# A lower bound that keeps the on-site repulsion, by freezing one spin at a time: 6 electrons in 5 orbitals of formyl fluoride

Formyl fluoride (CHFO, SMILES O=CF). Bond lengths in Å: C–F 1.34; C–H 1.10. We keep 6 electrons in 5 atom-centred combinations of RHF/def2-SVP orbitals, and freeze the other 18. They are 1 = sp(C→F), 2 = sp(F→C), 3 = sp(C→H), 4 = s(H), 5 = p(O). Only the Coulomb integrals (pp|qq) and the larger exchange integrals (pq|pq) are kept, and the mean field of the others is included in h.

H = Σ h_pq E_pq + ½ Σ (pq|rs) (E_pq E_rs − δ_qr E_ps), where E_pq = a†_p↑ a_q↑ + a†_p↓ a_q↓. It is defined by these rounded integrals, in units of 5 millihartree, with h_pq = h_qp and (pq|rs) = (qp|rs) = (rs|pq). Any others are zero.
h11 = −572, h22 = −635, h33 = −571, h44 = −416, h55 = −498, h12 = −106, h13 = −15, h14 = −3, h15 = 35, h23 = −21, h24 = −7, h25 = −9, h34 = −81, h35 = −27, h45 = 11
(11|11) = 153, (11|22) = 114, (11|33) = 127, (11|44) = 74, (11|55) = 74, (22|22) = 239, (22|33) = 82, (22|44) = 56, (22|55) = 53, (33|33) = 171, (33|44) = 102, (33|55) = 72, (44|44) = 159, (44|55) = 49, (55|55) = 164
(13|13) = 12

Proved bounds are rounded outwards, gaps and percentages come from the printed bounds, and a number after “at most” is rounded up. Means, estimates and other approximate numbers below are rounded one at a time, so a list of them can miss its exact total in the last digit, and one that shows as zero may just be small.

The aim is to bound the lowest energy E of 6 electrons from below, by an argument whose matrices have only one row for each orbital. Write n1 = E_11, T12 = E_12 + E_21 and so on, and |A|² = A†A.

## A trial state

For an upper bound use a Gutzwiller state ψ. Start from the determinant with these molecular orbitals, given as unnormalized combinations of orbitals 1 to 5:
two electrons in each of (26, 50, 1, −3, 1), (2, 1, 50, 49, 1) and (−9, 3, 4, −5, 50)
Expand it in occupations of the original orbitals, and multiply each term by g_p for every doubly occupied p, with g = (1, 0.7, 0.95, 0.75, 0.65).
Summing exactly over its 100 determinants gives, for the occupations and the main hops,
⟨n1⟩ ≈ 0.72, ⟨n2⟩ ≈ 1.40, ⟨n3⟩ ≈ 1.14, ⟨n4⟩ ≈ 0.92, ⟨n5⟩ ≈ 1.82, ⟨T12⟩ ≈ 1.72, ⟨T13⟩ ≈ 0.03, ⟨T15⟩ ≈ −0.80, ⟨T23⟩ ≈ 0.14, ⟨T34⟩ ≈ 1.90, ⟨T35⟩ ≈ 0.45, ⟨T45⟩ ≈ −0.46
The one-electron part of H has the mean −3628.66 and the repulsion 1286.85, both rounded up, so E ≤ −2341.81.

## Dropping the fluctuations

Measure the charges from round values near their means, δn = n − (0.7, 1.4, 1.2, 0.9, 1.8), and let W = ½ Σ (pp|qq) δn_p δn_q, summed over all p and q. Each exchange integral contributes ½ (pq|pq)(T_pq² − n_p − n_q) to H. Centre its square in the same way, and let
X = 6 T13²
Then
H − W − X = −1770.1 − 35.6 n1 − 95.9 n2 − 32.2 n3 − 11.6 n4 − 28.3 n5 − 106 T12 − 15 T13 − 3 T14 + 35 T15 − 21 T23 − 7 T24 − 9 T25 − 81 T34 − 27 T35 + 11 T45
Call the matrix of this one-electron operator F. Its eigenvalues, rounded down and checked exactly, are −184.3, −100.61, −42.41, 50.62 and 73.09. The Coulomb matrix (pp|qq) is positive definite, so dropping W and X and filling the lowest levels gives Onsager's bound, E ≥ −1770.1 − 2·184.3 − 2·100.61 − 2·42.41 = −2424.74.

That is about 82.93 below the upper bound, and ⟨W⟩ in ψ accounts for 68.46 of it, because hopping keeps the charges fluctuating:
⟨δn1²⟩ ≈ 0.41, ⟨δn2²⟩ ≈ 0.36, ⟨δn3²⟩ ≈ 0.42, ⟨δn4²⟩ ≈ 0.42, ⟨δn5²⟩ ≈ 0.16

## How much on-site repulsion can be kept

The next argument can handle on-site terms ½ u_p δn_p², so take as much of them out of W as leaves the rest a sum of squares. Then Σ u_p c_p² can't exceed Σ (pp|qq) c_p c_q for any charges c that add up to zero. The tightest limits from moving one charge between two orbitals, along with the tightest for each orbital, are
u1 + u2 ≤ 164, u1 + u3 ≤ 70, u1 + u4 ≤ 164, u1 + u5 ≤ 169, u3 + u4 ≤ 126
W is smallest on a pattern of charges near c = (4, −1, −4, 1, 0), which gives the limit 16 u1 + u2 + 16 u3 + u4 ≤ 926.
Each unit of u_p gains about ½ ⟨δn_p²⟩, and the estimates here use unrounded values. Equal values can go up to about 26.6, for an estimated gain of 23.5. By this estimate, it is better to spend where the fluctuation is largest for its coefficient in these limits. Within the limits from every possible c, we maximize a weighted sum of the √(u_p + ū), where ū is the limit for equal values. We try weighting by the fluctuations, and then by how fast each u_p raises the next argument's bound, and keep the u with the higher bound. Tuning numerically gives
u = (0, 136, 26, 62, 136), with an estimated gain of 53.7.
With these values, the rest of W is smallest on a pattern of charges near c = (3, −2, −3, 2, 0), which gives the limit 9 u1 + 4 u2 + 9 u3 + 4 u4 ≤ 1054.
The δn add up to zero, so eliminate δn5 from W′ = W − ½ Σ u_p δn_p² and complete the square in each of the others in turn. The weights are about 17, 9.1, 3.3 and 2.2, all positive, so W′ ≥ 0, and dropping it leaves a Hubbard model.

## Freezing one spin at a time

Let z_p = n_p − 1 and s_pσ = 2 a†_pσ a_pσ − 1, which is ±1. Then ½ u_p z_p² = Δ_p (1 + s_p↑ s_p↓), with Δ = u/4. Following Langer and Mattis, give half of this interaction to each spin. The up electrons then move in a potential ±Δ_p that the down electrons set:
K↑ = Σ M_pq (a†_p↑ a_q↑ − ½ δ_pq), with M_pq = f_pq + δ_pq Δ_p s_p↓,
and likewise for K↓. Off the diagonal, f = F. On it, f_pp = F_pp − u_p z̄_p − μ − v_p, where z̄ = z − δn is roughly the mean of z, and μ is a chemical potential, which is tuned, and usually puts zero between the filled and empty eigenvalues of f, or near a half-filled one. The terms v_p z_p are held back to cancel ones that the squares will produce, so v is adjusted to match those, both before and after the squares are rounded. Take
Δ = (0, 34, 6.5, 15.5, 34)
z̄ = (−0.3, 0.4, 0.2, −0.1, 0.8)
μ = −7
v = (0, −15.4, −1.2, 1.4, −27.6)
Then f has the diagonal (−28.6, −127.9, −29.2, 0.2, −102.5). The constant gains tr F + Σ Δ + ½ Σ u z̄² + μ Σ z, and becomes −1770.1 − 203.6 + 90 + 55.23 − 7 = −1835.47. So
H ≥ K↑ + K↓ − 1835.47 − 15.4 z2 − 1.2 z3 + 1.4 z4 − 27.6 z5

For two vectors χ and φ, let C = Σ χ_p a_p↑ and B = Σ (Mφ)_p a_p↑. The s_p↓ commute with every a_q↑, so B†B + BB† is just |Mφ|², and the terms with six fermion operators cancel between these two squares:
|wC + B|² + |wC† − B†|² = w² |χ|² + |Mφ|² + w ([C†, B] + [B†, C])
If the χ and φ run over dual bases, the commutators add up to 4K↑. Since s² = 1, |Mφ|² = φ·Qφ + 2 Σ Δ_p φ_p (fφ)_p s_p↓, where Q = f² + Δ². So, dividing by 4w and adding the two spins,
K↑ + K↓ ≥ −Σ (w |χ|² + φ·Qφ/w)/2 − Σ r_p z_p, with r_p = Δ_p Σ φ_p (fφ)_p/w,
where the unlabelled sums run over the basis, and each member has its own w > 0. Call the first sum the cost. The lower triangle of Q, rounded, is
1: 13513
2: 16610, 29321
3: 2391, 5699, 8851
4: 2427, 2814, 2244, 6980
5: −3263, −1146, 2329, 1020, 13818

## Choosing the basis

The simplest choice makes χ = φ each orbital in turn, with w = √Q_pp. The cost is then about 116.2 + 171.2 + 94.1 + 83.5 + 117.6 = 582.6, which would give about −2418.1 if the terms in z still cancelled. That wastes the off-diagonal part of Q. Replacing the basis vector φ⁽ᵏ⁾ by φ⁽ᵏ⁾ − x φ⁽ʲ⁾, and χ⁽ʲ⁾ by χ⁽ʲ⁾ + x χ⁽ᵏ⁾, keeps the bases dual. To second order it is best at x = Q_jk/(w_j (w_j + w_k)), where it gains Q_jk²/(2 w_j w_k (w_j + w_k)). These are the pairs with a Q_jk that is not rounded to zero, or the twelve largest if there are more, worked out from the unrounded Q.

| j, k | x | estimated gain |
| --- | --- | --- |
| 1, 2 | 0.50 | 24.11 |
| 1, 3 | 0.10 | 1.24 |
| 1, 4 | 0.10 | 1.52 |
| 1, 5 | −0.12 | 1.67 |
| 2, 3 | 0.13 | 3.80 |
| 2, 4 | 0.06 | 1.09 |
| 2, 5 | −0.02 | 0.11 |
| 3, 4 | 0.13 | 1.80 |
| 3, 5 | 0.12 | 1.16 |
| 4, 5 | 0.06 | 0.26 |

No basis can bring the cost below the trace of √Q, which is about 537.9. That is reached when Σ w χχᵀ = √Q, so take the χ from completing squares in √Q, which to first order gives the x above. We choose the basis before the last adjustment of v, and so with a Q slightly different from the one shown. The dual vectors φ form a triangular matrix. Round it to one decimal, move entries below its diagonal by 0.1 where that lowers the cost, and drop those that gain almost nothing. The χ are then the exact duals of the φ, and are shown rounded. Each w is near √(φ·Qφ/|χ|²), and each cost (w |χ|² + φ·Qφ/w)/2 is rounded up.

| φ | χ | φ·Qφ | w | cost |
| --- | --- | --- | --- | --- |
| (1, 0, 0, 0, 0) | (1, 0.7, 0.04, 0.104, −0.2156) | 13513 | 93 | 144.68 |
| (−0.7, 1, 0, 0, 0) | (0, 1, 0.2, 0.02, 0.122) | 12689 | 110 | 115.72 |
| (0.1, −0.2, 1, 0, 0) | (0, 0, 1, 0.1, 0.11) | 7693 | 87 | 88.68 |
| (−0.1, 0, −0.1, 1, 0) | (0, 0, 0, 1, 0.1) | 6317.5 | 79 | 79.88 |
| (0.3, −0.1, −0.1, −0.1, 1) | (0, 0, 0, 0, 1) | 12017 | 110 | 109.63 |

They give r ≈ (0.000, −15.348, −1.241, 1.421, −27.664). Since |z_p| ≤ 1, what is left of Σ (v_p − r_p) z_p is at least −0.18. Hence
E ≥ −1835.47 − 144.68 − 115.72 − 88.68 − 79.88 − 109.63 − 0.18 = −2374.24
which closes 61% of the gap between Onsager's bound and the upper bound.

## Where the slack is

The lower bound is at most 32.43 below the upper bound. Evaluating each nonnegative part in ψ shows where that slack lies.

| part | slack |
| --- | --- |
| W′, the repulsion that was dropped | 14.79 |
| X, the exchange squares | 6.23 |
| the squares of the first row | 2.11 |
| the squares of the second row | 2.62 |
| the squares of the third row | 0.74 |
| the squares of the fourth row | 0.12 |
| the squares of the fifth row | 5.58 |
| rounding, and the leftover terms in z | 0.24 |

## Result

So −2374.24 ≤ E ≤ −2341.81 is proved for this Hamiltonian. The window is 32.43 wide (about 162 millihartree). Diagonalizing in floating point gives E ≈ −2342.32, which isn't part of the proof.

# The same method for 6 electrons in 5 orbitals of formyl fluoride with its C–H bond stretched to 1.45 Å

Formyl fluoride (CHFO, SMILES O=CF), with its C–H bond stretched from 1.10 to 1.45 Å. Bond lengths in Å: C–F 1.34. We keep 6 electrons in 5 atom-centred combinations of RHF/def2-SVP orbitals, and freeze the other 18. They are 1 = sp(C→F), 2 = sp(F→C), 3 = sp(C→H), 4 = s(H), 5 = p(O). Only the Coulomb integrals (pp|qq) and the larger exchange integrals (pq|pq) are kept, and the mean field of the others is included in h.

H = Σ h_pq E_pq + ½ Σ (pq|rs) (E_pq E_rs − δ_qr E_ps), where E_pq = a†_p↑ a_q↑ + a†_p↓ a_q↓. It is defined by these rounded integrals, in units of 5 millihartree, with h_pq = h_qp and (pq|rs) = (qp|rs) = (rs|pq). Any others are zero.
h11 = −555, h22 = −625, h33 = −548, h44 = −386, h55 = −491, h12 = −106, h13 = −18, h15 = 35, h23 = −20, h24 = −3, h25 = −9, h34 = −48, h35 = −25, h45 = 8
(11|11) = 153, (11|22) = 114, (11|33) = 121, (11|44) = 62, (11|55) = 74, (22|22) = 238, (22|33) = 79, (22|44) = 50, (22|55) = 53, (33|33) = 158, (33|44) = 85, (33|55) = 70, (44|44) = 145, (44|55) = 44, (55|55) = 164
(13|13) = 10

The aim is to bound the lowest energy E of 6 electrons from below, by an argument whose matrices have only one row for each orbital.

## A trial state

For an upper bound use a Gutzwiller state ψ. Start from the determinant with these molecular orbitals, given as unnormalized combinations of orbitals 1 to 5:
two electrons in each of (26, 50, 2, −5, 1), (3, 2, 46, 50, 2) and (−9, 3, 5, −6, 50)
Expand it in occupations of the original orbitals, and multiply each term by g_p for every doubly occupied p, with g = (1, 0.7, 0.95, 0.55, 0.65).
Summing exactly over its 100 determinants gives, for the occupations and the main hops,
⟨n1⟩ ≈ 0.72, ⟨n2⟩ ≈ 1.39, ⟨n3⟩ ≈ 1.17, ⟨n4⟩ ≈ 0.92, ⟨n5⟩ ≈ 1.80, ⟨T12⟩ ≈ 1.72, ⟨T13⟩ ≈ 0.09, ⟨T15⟩ ≈ −0.81, ⟨T23⟩ ≈ 0.20, ⟨T34⟩ ≈ 1.80, ⟨T35⟩ ≈ 0.51
The one-electron part of H has the mean −3470.89 and the repulsion 1229.71, both rounded up, so E ≤ −2241.18.

## Dropping the fluctuations

Measure the charges from round values near their means, δn = n − (0.7, 1.4, 1.2, 0.9, 1.8), and let W = ½ Σ (pp|qq) δn_p δn_q, summed over all p and q. Each exchange integral contributes ½ (pq|pq)(T_pq² − n_p − n_q) to H. Centre its square in the same way, and let
X = 5(T13 − 0.1)²
Then
H − W − X = −1698.16 − 35.6 n1 − 95.8 n2 − 44.6 n3 − 33.4 n4 − 28.2 n5 − 106 T12 − 17 T13 + 35 T15 − 20 T23 − 3 T24 − 9 T25 − 48 T34 − 25 T35 + 8 T45
Its eigenvalues, rounded down and checked exactly, are −182.46, −87.67, −43.95, 16.05 and 60.4. The Coulomb matrix (pp|qq) is positive definite, so dropping W and X and filling the lowest levels gives Onsager's bound, E ≥ −1698.16 − 2·182.46 − 2·87.67 − 2·43.95 = −2326.32.

That is about 85.14 below the upper bound, and ⟨W⟩ in ψ accounts for 66.09 of it, because hopping keeps the charges fluctuating:
⟨δn1²⟩ ≈ 0.41, ⟨δn2²⟩ ≈ 0.36, ⟨δn3²⟩ ≈ 0.36, ⟨δn4²⟩ ≈ 0.34, ⟨δn5²⟩ ≈ 0.17

## How much on-site repulsion can be kept

The next argument can handle on-site terms ½ u_p δn_p², so take as much of them out of W as leaves the rest a sum of squares. Then Σ u_p c_p² can't exceed Σ (pp|qq) c_p c_q for any charges c that add up to zero. The tightest limits from moving one charge between two orbitals, along with the tightest for each orbital, are
u1 + u2 ≤ 163, u1 + u3 ≤ 69, u1 + u5 ≤ 169, u3 + u4 ≤ 133
W is smallest on a pattern of charges near c = (4, −1, −4, 1, 0), which gives the limit 16 u1 + u2 + 16 u3 + u4 ≤ 923.
Equal values can go up to about 26.7, for an estimated gain of 22.1. Tuning numerically gives
u = (0, 134, 26, 62, 134), with an estimated gain of 51.1.
With these values, the rest of W is smallest on a pattern of charges near c = (−1, 0, 0, −1, 2), which gives the limit u1 + u4 + 4 u5 ≤ 606.
The δn add up to zero, so eliminate δn5 from W′ = W − ½ Σ u_p δn_p² and complete the square in each of the others in turn. The weights are about 18, 9.9, 2.6 and 1.8, all positive, so W′ ≥ 0, and dropping it leaves a Hubbard model.

## Freezing one spin at a time

Take
Δ = (0, 33.5, 6.5, 15.5, 33.5)
z̄ = (−0.3, 0.4, 0.2, −0.1, 0.8)
μ = −21
v = (0, −15.6, −1.5, 0.8, −26.8)
Then f has the diagonal (−14.6, −112.8, −27.3, −7, −87.6). The constant gains tr F + Σ Δ + ½ Σ u z̄² + μ Σ z, and becomes −1698.16 − 237.6 + 89 + 54.43 − 21 = −1813.33. So
H ≥ K↑ + K↓ − 1813.33 − 15.6 z2 − 1.5 z3 + 0.8 z4 − 26.8 z5

The lower triangle of Q, rounded, is
1: 12963
2: 13529, 25572
3: 1957, 4973, 4406
4: 1414, 1247, 1506, 2666
5: −2198, −1430, 2074, 470, 10791

## Choosing the basis

The simplest choice makes χ = φ each orbital in turn, with w = √Q_pp. The cost is then about 113.9 + 159.9 + 66.4 + 51.6 + 103.9 = 495.7, which would give about −2309.0 if the terms in z still cancelled. That wastes the off-diagonal part of Q. These are the pairs with a Q_jk that is not rounded to zero, or the twelve largest if there are more, worked out from the unrounded Q.

| j, k | x | estimated gain |
| --- | --- | --- |
| 1, 2 | 0.43 | 18.36 |
| 1, 3 | 0.10 | 1.41 |
| 1, 4 | 0.08 | 1.03 |
| 1, 5 | −0.09 | 0.94 |
| 2, 3 | 0.14 | 5.15 |
| 2, 4 | 0.04 | 0.45 |
| 2, 5 | −0.03 | 0.23 |
| 3, 4 | 0.19 | 2.81 |
| 3, 5 | 0.18 | 1.83 |
| 4, 5 | 0.06 | 0.13 |

No basis can bring the cost below the trace of √Q, which is about 459.0. That is reached when Σ w χχᵀ = √Q, so take the χ from completing squares in √Q, which to first order gives the x above.

| φ | χ | φ·Qφ | w | cost |
| --- | --- | --- | --- | --- |
| (1, 0, 0, 0, 0) | (1, 0.5, 0, 0.1, −0.1) | 12963 | 101 | 128.31 |
| (−0.5, 1, 0, 0, 0) | (0, 1, 0.2, 0.04, 0.04) | 15283 | 121 | 126.27 |
| (0.1, −0.2, 1, 0, 0) | (0, 0, 1, 0.2, 0.2) | 3419 | 56 | 60.77 |
| (−0.1, 0, −0.2, 1, 0) | (0, 0, 0, 1, 0) | 2165 | 47 | 46.54 |
| (0.1, 0, −0.2, 0, 1) | (0, 0, 0, 0, 1) | 9750 | 99 | 98.75 |

They give r ≈ (0.00, −15.59, −1.49, 0.86, −26.77). Since |z_p| ≤ 1, what is left of Σ (v_p − r_p) z_p is at least −0.11. Hence
E ≥ −1813.33 − 128.31 − 126.27 − 60.77 − 46.54 − 98.75 − 0.11 = −2274.08
which closes 61% of the gap between Onsager's bound and the upper bound.

## Where the slack is

The lower bound is at most 32.90 below the upper bound.

| part | slack |
| --- | --- |
| W′, the repulsion that was dropped | 15.03 |
| X, the exchange squares | 5.22 |
| the squares of the first row | 1.60 |
| the squares of the second row | 2.34 |
| the squares of the third row | 1.63 |
| the squares of the fourth row | 0.77 |
| the squares of the fifth row | 6.20 |
| rounding, and the leftover terms in z | 0.11 |

## Result

So −2274.08 ≤ E ≤ −2241.18 is proved for this Hamiltonian. The window is 32.90 wide (about 165 millihartree). Diagonalizing in floating point gives E ≈ −2241.73, which isn't part of the proof.

# The same method for 6 electrons in 5 orbitals of formyl fluoride with its C–H bond stretched to 2.35 Å

Formyl fluoride (CHFO, SMILES O=CF), with its C–H bond stretched from 1.10 to 2.35 Å. Bond lengths in Å: C–F 1.34. We keep 6 electrons in 5 atom-centred combinations of RHF/def2-SVP orbitals, and freeze the other 18. They are 1 = sp(C→F), 2 = sp(F→C), 3 = sp(C→H), 4 = s(H), 5 = p(O). Only the Coulomb integrals (pp|qq) and the larger exchange integrals (pq|pq) are kept, and the mean field of the others is included in h.

H = Σ h_pq E_pq + ½ Σ (pq|rs) (E_pq E_rs − δ_qr E_ps), where E_pq = a†_p↑ a_q↑ + a†_p↓ a_q↓. It is defined by these rounded integrals, in units of 5 millihartree, with h_pq = h_qp and (pq|rs) = (qp|rs) = (rs|pq). Any others are zero.
h11 = −532, h22 = −607, h33 = −504, h44 = −314, h55 = −478, h12 = −105, h13 = −20, h14 = 2, h15 = 36, h23 = −21, h24 = 2, h25 = −9, h34 = −15, h35 = −23, h45 = 4
(11|11) = 154, (11|22) = 114, (11|33) = 111, (11|44) = 44, (11|55) = 75, (22|22) = 237, (22|33) = 75, (22|44) = 39, (22|55) = 53, (33|33) = 138, (33|44) = 56, (33|55) = 68, (44|44) = 122, (44|55) = 35, (55|55) = 164
(13|13) = 9

The aim is to bound the lowest energy E of 6 electrons from below, by an argument whose matrices have only one row for each orbital.

## A trial state

For an upper bound use a Gutzwiller state ψ. Start from the determinant with these molecular orbitals, given as unnormalized combinations of orbitals 1 to 5:
two electrons in each of (13, 25, 3, −5, 0), (4, 6, 30, 50, 7) and (−9, 2, 10, −12, 50)
Expand it in occupations of the original orbitals, and multiply each term by g_p for every doubly occupied p, with g = (1, 0.7, 0.85, 0.15, 0.6).
Summing exactly over its 100 determinants gives, for the occupations and the main hops,
⟨n1⟩ ≈ 0.72, ⟨n2⟩ ≈ 1.38, ⟨n3⟩ ≈ 1.22, ⟨n4⟩ ≈ 0.98, ⟨n5⟩ ≈ 1.71, ⟨T12⟩ ≈ 1.69, ⟨T13⟩ ≈ 0.15, ⟨T15⟩ ≈ −0.83, ⟨T23⟩ ≈ 0.29, ⟨T34⟩ ≈ 1.14, ⟨T35⟩ ≈ 0.73
The one-electron part of H has the mean −3212.35 and the repulsion 1117.99, both rounded up, so E ≤ −2094.36.

## Dropping the fluctuations

Measure the charges from round values near their means, δn = n − (0.7, 1.4, 1.2, 1, 1.7), and let W = ½ Σ (pp|qq) δn_p δn_q, summed over all p and q. Each exchange integral contributes ½ (pq|pq)(T_pq² − n_p − n_q) to H. Centre its square in the same way, and let
X = 4.5(T13 − 0.2)²
Then
H − W − X = −1564.68 − 41.4 n1 − 94.8 n2 − 57.6 n3 − 40.9 n4 − 37.9 n5 − 105 T12 − 18.2 T13 + 2 T14 + 36 T15 − 21 T23 + 2 T24 − 9 T25 − 15 T34 − 23 T35 + 4 T45
Its eigenvalues, rounded down and checked exactly, are −183.31, −76.84, −47.03, −19.61 and 54.16. The Coulomb matrix (pp|qq) is positive definite, so dropping W and X and filling the lowest levels gives Onsager's bound, E ≥ −1564.68 − 2·183.31 − 2·76.84 − 2·47.03 = −2179.04.

That is about 84.68 below the upper bound, and ⟨W⟩ in ψ accounts for 57.19 of it, because hopping keeps the charges fluctuating:
⟨δn1²⟩ ≈ 0.41, ⟨δn2²⟩ ≈ 0.37, ⟨δn3²⟩ ≈ 0.23, ⟨δn4²⟩ ≈ 0.12, ⟨δn5²⟩ ≈ 0.22

## How much on-site repulsion can be kept

The next argument can handle on-site terms ½ u_p δn_p², so take as much of them out of W as leaves the rest a sum of squares. Then Σ u_p c_p² can't exceed Σ (pp|qq) c_p c_q for any charges c that add up to zero. The tightest limits from moving one charge between two orbitals, along with the tightest for each orbital, are
u1 + u2 ≤ 163, u1 + u3 ≤ 70, u3 + u4 ≤ 148, u3 + u5 ≤ 166
W is smallest on a pattern of charges near c = (4, −1, −4, 1, 0), which gives the limit 16 u1 + u2 + 16 u3 + u4 ≤ 993.
Equal values can go up to about 29.0, for an estimated gain of 19.6. Tuning numerically gives
u = (10, 132, 28, 54, 126), with an estimated gain of 46.7.
With these values, the rest of W is smallest on a pattern of charges near c = (3, −2, −2, 1, 0), which gives the limit 9 u1 + 4 u2 + 4 u3 + u4 ≤ 792.
The δn add up to zero, so eliminate δn5 from W′ = W − ½ Σ u_p δn_p² and complete the square in each of the others in turn. The weights are about 16, 9.5, 1.3 and 1.6, all positive, so W′ ≥ 0, and dropping it leaves a Hubbard model.

## Freezing one spin at a time

Take
Δ = (2.5, 33, 7, 13.5, 31.5)
z̄ = (−0.3, 0.4, 0.2, 0, 0.7)
μ = −41
v = (0.9, −14.4, −3, 0, −22.7)
Then f has the diagonal (1.7, −92.2, −19.2, 0.1, −62.4). The constant gains tr F + Σ Δ + ½ Σ u z̄² + μ Σ z, and becomes −1564.68 − 272.6 + 87.5 + 42.44 − 41 = −1748.34. So
H ≥ K↑ + K↓ − 1748.34 + 0.9 z1 − 14.4 z2 − 3 z3 − 22.7 z5

The lower triangle of Q, rounded, is
1: 12665
2: 9565, 21141
3: 1666, 4427, 1944
4: 211, −115, 116, 431
5: −814, −1898, 1351, 150, 6808

## Choosing the basis

The simplest choice makes χ = φ each orbital in turn, with w = √Q_pp. The cost is then about 112.5 + 145.4 + 44.1 + 20.8 + 82.5 = 405.3, which would give about −2153.6 if the terms in z still cancelled. That wastes the off-diagonal part of Q. These are the pairs with a Q_jk that is not rounded to zero, or the twelve largest if there are more, worked out from the unrounded Q.

| j, k | x | estimated gain |
| --- | --- | --- |
| 1, 2 | 0.33 | 10.84 |
| 1, 3 | 0.09 | 1.78 |
| 1, 4 | 0.01 | 0.07 |
| 1, 5 | −0.04 | 0.18 |
| 2, 3 | 0.16 | 8.07 |
| 2, 4 | 0.00 | 0.01 |
| 2, 5 | −0.06 | 0.66 |
| 3, 4 | 0.04 | 0.11 |
| 3, 5 | 0.24 | 1.98 |
| 4, 5 | 0.07 | 0.06 |

No basis can bring the cost below the trace of √Q, which is about 376.1. That is reached when Σ w χχᵀ = √Q, so take the χ from completing squares in √Q, which to first order gives the x above.

| φ | χ | φ·Qφ | w | cost |
| --- | --- | --- | --- | --- |
| (1, 0, 0, 0, 0) | (1, 0.4, 0.08, 0, −0.03) | 12665.4 | 104 | 121.6 |
| (−0.4, 1, 0, 0, 0) | (0, 1, 0.2, 0, −0.08) | 15515.5 | 122 | 127.42 |
| (0, −0.2, 1, 0, 0) | (0, 0, 1, 0, 0.6) | 1018.6 | 27 | 37.23 |
| (0, 0, 0, 1, 0) | (0, 0, 0, 1, 0) | 431 | 21 | 20.77 |
| (0, 0.2, −0.6, 0, 1) | (0, 0, 0, 0, 1) | 4911 | 70 | 70.08 |

They give r ≈ (0.907, −14.352, −2.948, 0.064, −22.680). Since |z_p| ≤ 1, what is left of Σ (v_p − r_p) z_p is at least −0.2. Hence
E ≥ −1748.34 − 121.6 − 127.42 − 37.23 − 20.77 − 70.08 − 0.2 = −2125.64
which closes 63% of the gap between Onsager's bound and the upper bound.

## Where the slack is

The lower bound is at most 31.28 below the upper bound.

| part | slack |
| --- | --- |
| W′, the repulsion that was dropped | 10.49 |
| X, the exchange squares | 4.79 |
| the squares of the first row | 1.53 |
| the squares of the second row | 1.98 |
| the squares of the third row | 2.93 |
| the squares of the fourth row | 0.66 |
| the squares of the fifth row | 8.72 |
| rounding, and the leftover terms in z | 0.17 |
| rounding of the total and of the rows above | 0.01 |

## Result

So −2125.64 ≤ E ≤ −2094.36 is proved for this Hamiltonian. The window is 31.28 wide (about 156 millihartree). Diagonalizing in floating point gives E ≈ −2094.74, which isn't part of the proof.